Does a stack of six dielectric layers reflect at every angle up to 45°?

An infinite stack of period 1 has thicknesses d = 0.25, 0.15, 0.05, 0.25, 0.1 and 0.2 and permittivities ε = 4, 8, 12.5, 5, 2 and 20. Let ν be the period over the vacuum wavelength, and λ = (2πν)². Light that has angle θ in vacuum obeys −(p u′)′ = λ w u, with p = 1 and w = ε − sin²θ for TE waves, or p = 1/ε and w = 1 − sin²θ/ε for TM waves. The first gap runs from ν₁ to ν₂. Is any frequency in it for both polarizations and all θ ≤ 45°?

Bounds are rounded outwards (lower ones down, upper ones up). Percentages come from the printed numbers.

As θ grows w falls, so by min–max every edge rises, and only ν₂ at 0° and ν₁ at 45° matter. At 0° the two polarizations have the same bands, so start there with TE. The edges are the two lowest antiperiodic eigenvalues λⱼ = 1/xⱼ, and by Hadamard's theorem the period's transfer matrix has (2 + tr T)/4 = Π(1 − λxⱼ). A layer with r = d/p, m = wd and φ² = λrm multiplies (u, pu′) by [[cos φ, r sin φ/φ], [−λm sin φ/φ, cos φ]]. The running product T is a power series with exact rational coefficients, shown here cut short and rounded:

through layer | r | m | T₁₁ | T₁₂ | T₂₁ | T₂₂
1 | 0.25 | 1 | 1 − 0.125λ + 0.0026042λ² | 0.25 − 0.010417λ | −λ + 0.041667λ² | 1 − 0.125λ + 0.0026042λ²
2 | 0.15 | 1.2 | 1 − 0.365λ + 0.025954λ² | 0.4 − 0.056167λ | −2.2λ + 0.31767λ² | 1 − 0.515λ + 0.036704λ²
3 | 0.05 | 0.625 | 1 − 0.490625λ + 0.048154λ² | 0.45 − 0.088427λ | −2.825λ + 0.58342λ² | 1 − 0.780625λ + 0.081198λ²
4 | 0.25 | 1.25 | 1 − 1.3531λ + 0.31152λ² | 0.7 − 0.36692λ | −4.075λ + 1.7032λ² | 1 − 1.4994λ + 0.34707λ²
5 | 0.1 | 0.2 | 1 − 1.7706λ + 0.49675λ² | 0.8 − 0.52419λ | −4.275λ + 2.0153λ² | 1 − 1.6494λ + 0.43593λ²
6 | 0.2 | 4 | 1 − 3.0256λ + 1.7487λ² | 1 − 1.2007λ | −8.275λ + 11.341λ² | 1 − 5.2494λ + 3.6458λ²

The full, unrounded product has
(2 + tr T)/4 ≈ 1 − 2.06875 λ + 1.348621 λ² − 0.3366390 λ³ + 0.04447080 λ⁴ − 0.003636821 λ⁵ + …

The xⱼ are the Green's operator's eigenvalues, all positive, and Newton's identities give its traces sₙ = Σ xⱼⁿ:
s₁ = Σr Σm/4 = 1×8.275/4 = 2.06875
s₂ ≈ 2.06875 s₁ − 1.348621 × 2 ≈ 1.582485
s₃ ≈ 2.06875 s₂ − 1.348621 s₁ + 0.3366390 × 3 ≈ 1.493723
s₄ ≈ 2.06875 s₃ − 1.348621 s₂ + 0.3366390 s₁ − 0.04447080 × 4 ≈ 1.474506
s₅ ≈ 2.06875 s₄ − 1.348621 s₃ + 0.3366390 s₂ − 0.04447080 s₁ + 0.003636821 × 5 ≈ 1.494829

Since x₁ ≤ s₁, ν₁ ≥ 0.110 (Lyapunov, Krein). The ratio sₙ/sₙ₋₁ bounds x₁ from below, being a weighted mean of the xⱼ. Likewise the roots of (s₃ − xs₂)(s₅ − xs₄) = (s₄ − xs₃)² are Ritz values, and bound x₁ and x₂ from below. From these s₂ to s₅, x² − 1.59570x + 0.574430 ≈ 0, so x₁ ≥ 1.0471 and x₂ ≥ 0.548. Each leaves less of s₅ for the other: x₁⁵ + x₂⁵ ≤ s₅, with x₂ ≤ x₁, gives x₁ ≤ 1.0765 and x₂ ≤ 0.750. The exact traces confirm all four. Without rounding, in terms of ν = 1/(2π√x), and ending at other traces, against a true gap of about 0.04220 (uncertified, from the roots of 2 + tr T):

last trace | ν₁ | ν₂ | share of the gap proved
1 | ≥ 0.110 | ≥ 0.156 | none
2 | [0.141, 0.182] | ≥ 0.168 | none
3 | [0.148, 0.164] | ≥ 0.170 | 14.2%
4 | [0.1516, 0.1594] | [0.174, 0.381] | 34.6%
5 | [0.1534, 0.1556] | [0.183, 0.215] | 64.9%
6 | [0.15410, 0.15433] | [0.1936, 0.1985] | 93.1%
7 | [0.154186, 0.154203] | [0.19602, 0.19665] | 99.1%
8 | [0.1541921, 0.1541934] | [0.196346, 0.196425] | 99.9%
9 | [0.1541925, 0.1541927] | [0.1963878, 0.1963975] | 99.99%

For TM at 45°:

through layer | r | m | T₁₁ | T₁₂ | T₂₁ | T₂₂
1 | 1 | 0.21875 | 1 − 0.109375λ + 0.0019938λ² | 1 − 0.036458λ | −0.21875λ + 0.0079753λ² | 1 − 0.109375λ + 0.0019938λ²
2 | 1.2 | 0.140625 | 1 − 0.45625λ + 0.029362λ² | 2.2 − 0.28583λ | −0.359375λ + 0.045768λ² | 1 − 0.334375λ + 0.021491λ²
3 | 0.625 | 0.048 | 1 − 0.69586λ + 0.065971λ² | 2.825 − 0.53094λ | −0.407375λ + 0.073299λ² | 1 − 0.454975λ + 0.040792λ²
4 | 1.25 | 0.225 | 1 − 1.3457λ + 0.28262λ² | 4.075 − 1.5555λ | −0.632375λ + 0.29770λ² | 1 − 1.2312λ + 0.25733λ²
5 | 0.2 | 0.075 | 1 − 1.4797λ + 0.35257λ² | 4.275 − 1.8328λ | −0.707375λ + 0.40356λ² | 1 − 1.5444λ + 0.38400λ²
6 | 4 | 0.195 | 1 − 4.6992λ + 2.9371λ² | 8.275 − 10.197λ | −0.902375λ + 0.99332λ² | 1 − 2.7680λ + 1.4774λ²

The full, unrounded product has
(2 + tr T)/4 ≈ 1 − 1.866788 λ + 1.103622 λ² − 0.2520968 λ³ + 0.03055397 λ⁴ − 0.002295174 λ⁵ + …

s₁ = Σr Σm/4 = 8.275×0.902375/4 = 1.86678828125
s₂ ≈ 1.866788 s₁ − 1.103622 × 2 ≈ 1.277654
s₃ ≈ 1.866788 s₂ − 1.103622 s₁ + 0.2520968 × 3 ≈ 1.081171
s₄ ≈ 1.866788 s₃ − 1.103622 s₂ + 0.2520968 s₁ − 0.03055397 × 4 ≈ 0.9566655
s₅ ≈ 1.866788 s₄ − 1.103622 s₃ + 0.2520968 s₂ − 0.03055397 s₁ + 0.002295174 × 5 ≈ 0.8692181

From these s₂ to s₅, x² − 1.42889x + 0.460382 ≈ 0, so x₁ ≥ 0.93816 and x₂ ≥ 0.490. Then x₁ ≤ 0.96596 and x₂ ≤ 0.678. The exact traces confirm all four. Without rounding, in terms of ν = 1/(2π√x), and ending at other traces, against a true gap of about 0.043922:

last trace | ν₁ | ν₂ | share of the gap proved
1 | ≥ 0.116 | ≥ 0.164 | none
2 | [0.149, 0.193] | ≥ 0.178 | none
3 | [0.157, 0.174] | ≥ 0.180 | 13.7%
4 | [0.1600, 0.1684] | [0.183, 0.405] | 33.2%
5 | [0.1619, 0.1644] | [0.193, 0.228] | 65.1%
6 | [0.16272, 0.16298] | [0.2036, 0.2091] | 92.5%
7 | [0.162817, 0.162838] | [0.20631, 0.20704] | 99.0%
8 | [0.1628245, 0.1628261] | [0.206691, 0.206783] | 99.9%
9 | [0.1628250, 0.1628253] | [0.206739, 0.206752] | 99.98%

So ν₁ at 45° lies in [0.1628250, 0.1628253] for TM, and nine traces likewise put it in [0.15784, 0.15785] for TE, against [0.1963878, 0.1963975] for ν₂ at 0°. Hence 0.1628253 < ν < 0.1963878 is in the gap throughout, which is 80% of the gap proved at 0°.